First stop band of a dielectric stack of four layers

An infinite stack of period 1 has thicknesses d = 0.3, 0.1, 0.1 and 0.5 and permittivities ε = 12, 3, 5 and 6. Let ν be the period over the vacuum wavelength, and λ = (2πν)². At normal incidence −(p u′)′ = λ w u, with p = 1 and w = ε. Bound the edges ν₁ and ν₂ of the first gap.

Bounds are rounded outwards (lower ones down, upper ones up). Percentages come from the printed numbers, and those after “at least” are rounded down.

The edges are the two lowest antiperiodic eigenvalues λⱼ = 1/xⱼ, and by Hadamard's theorem the period's transfer matrix has (2 + tr T)/4 = Π(1 − λxⱼ). A layer with r = d/p, m = wd and φ² = λrm multiplies (u, pu′) by [[cos φ, r sin φ/φ], [−λm sin φ/φ, cos φ]]. The running product T is a power series with exact rational coefficients, shown here cut short and rounded:

through layer | r | m | T₁₁ | T₁₂ | T₂₁ | T₂₂
1 | 0.3 | 3.6 | 1 − 0.54λ + 0.0486λ² | 0.3 − 0.054λ | −3.6λ + 0.648λ² | 1 − 0.54λ + 0.0486λ²
2 | 0.1 | 0.3 | 1 − 0.915λ + 0.12334λ² | 0.4 − 0.113λ | −3.9λ + 0.8655λ² | 1 − 0.645λ + 0.0733875λ²
3 | 0.1 | 0.5 | 1 − 1.33λ + 0.23612λ² | 0.5 − 0.18833λ | −4.4λ + 1.4247λ² | 1 − 0.87λ + 0.14778λ²
4 | 0.5 | 3 | 1 − 4.28λ + 2.5897λ² | 1 − 1.1233λ | −7.4λ + 9.4647λ² | 1 − 3.12λ + 1.8340λ²

The full, unrounded product has
(2 + tr T)/4 ≈ 1 − 1.85 λ + 1.105933 λ² − 0.2628770 λ³ + 0.03339663 λ⁴ − 0.002636234 λ⁵ + …

The xⱼ are the Green's operator's eigenvalues, all positive, and Newton's identities give its traces sₙ = Σ xⱼⁿ:
s₁ = Σr Σm/4 = 1×7.4/4 = 1.85
s₂ ≈ 1.85 s₁ − 1.105933 × 2 ≈ 1.210634
s₃ ≈ 1.85 s₂ − 1.105933 s₁ + 0.2628770 × 3 ≈ 0.9823279
s₄ ≈ 1.85 s₃ − 1.105933 s₂ + 0.2628770 s₁ − 0.03339663 × 4 ≈ 0.8311625
s₅ ≈ 1.85 s₄ − 1.105933 s₃ + 0.2628770 s₂ − 0.03339663 s₁ + 0.002636234 × 5 ≈ 0.7209070

Since x₁ ≤ s₁, ν₁ ≥ 0.117 (Lyapunov, Krein). The ratio sₙ/sₙ₋₁ bounds x₁ from below, being a weighted mean of the xⱼ. Likewise the roots of (s₃ − xs₂)(s₅ − xs₄) = (s₄ − xs₃)² are Ritz values, and bound x₁ and x₂ from below. From these s₂ to s₅, x² − 1.36386x + 0.420108 ≈ 0, so x₁ ≥ 0.89387 and x₂ ≥ 0.469. Each leaves less of s₅ for the other: x₁⁵ + x₂⁵ ≤ s₅, with x₂ ≤ x₁, gives x₁ ≤ 0.93068 and x₂ ≤ 0.685. The exact traces confirm all four. Without rounding, in terms of ν = 1/(2π√x), and ending at other traces, against a true gap of about 0.03978 (uncertified, from the roots of 2 + tr T):

last trace | ν₁ | ν₂ | share of the gap proved
1 | ≥ 0.117 | ≥ 0.165 | none
2 | [0.151, 0.197] | ≥ 0.180 | none
3 | [0.159, 0.177] | ≥ 0.181 | 10.1%
4 | [0.1628, 0.1724] | [0.184, 0.430] | 29.2%
5 | [0.1649, 0.1684] | [0.192, 0.233] | 59.3%
6 | [0.16610, 0.16655] | [0.2022, 0.2093] | 89.6%
7 | [0.166263, 0.166305] | [0.2054, 0.2065] | 98.3%
8 | [0.1662790, 0.1662827] | [0.20597, 0.20612] | 99.8%
9 | [0.1662803, 0.1662807] | [0.206048, 0.206068] | 99.97%

Nine traces take 36 ms and forbid 0.1662807 < ν < 0.206048, a band 21% as wide as its central frequency. By their upper bounds, the two edges supply at least 49% and 32% of s₁, and 78% and 21% of s₃. The travel time is Σ√(rm) ≈ 1.04 + 0.173 + 0.224 + 1.22, so Bragg's condition gives ν ≈ 0.188, inside the gap.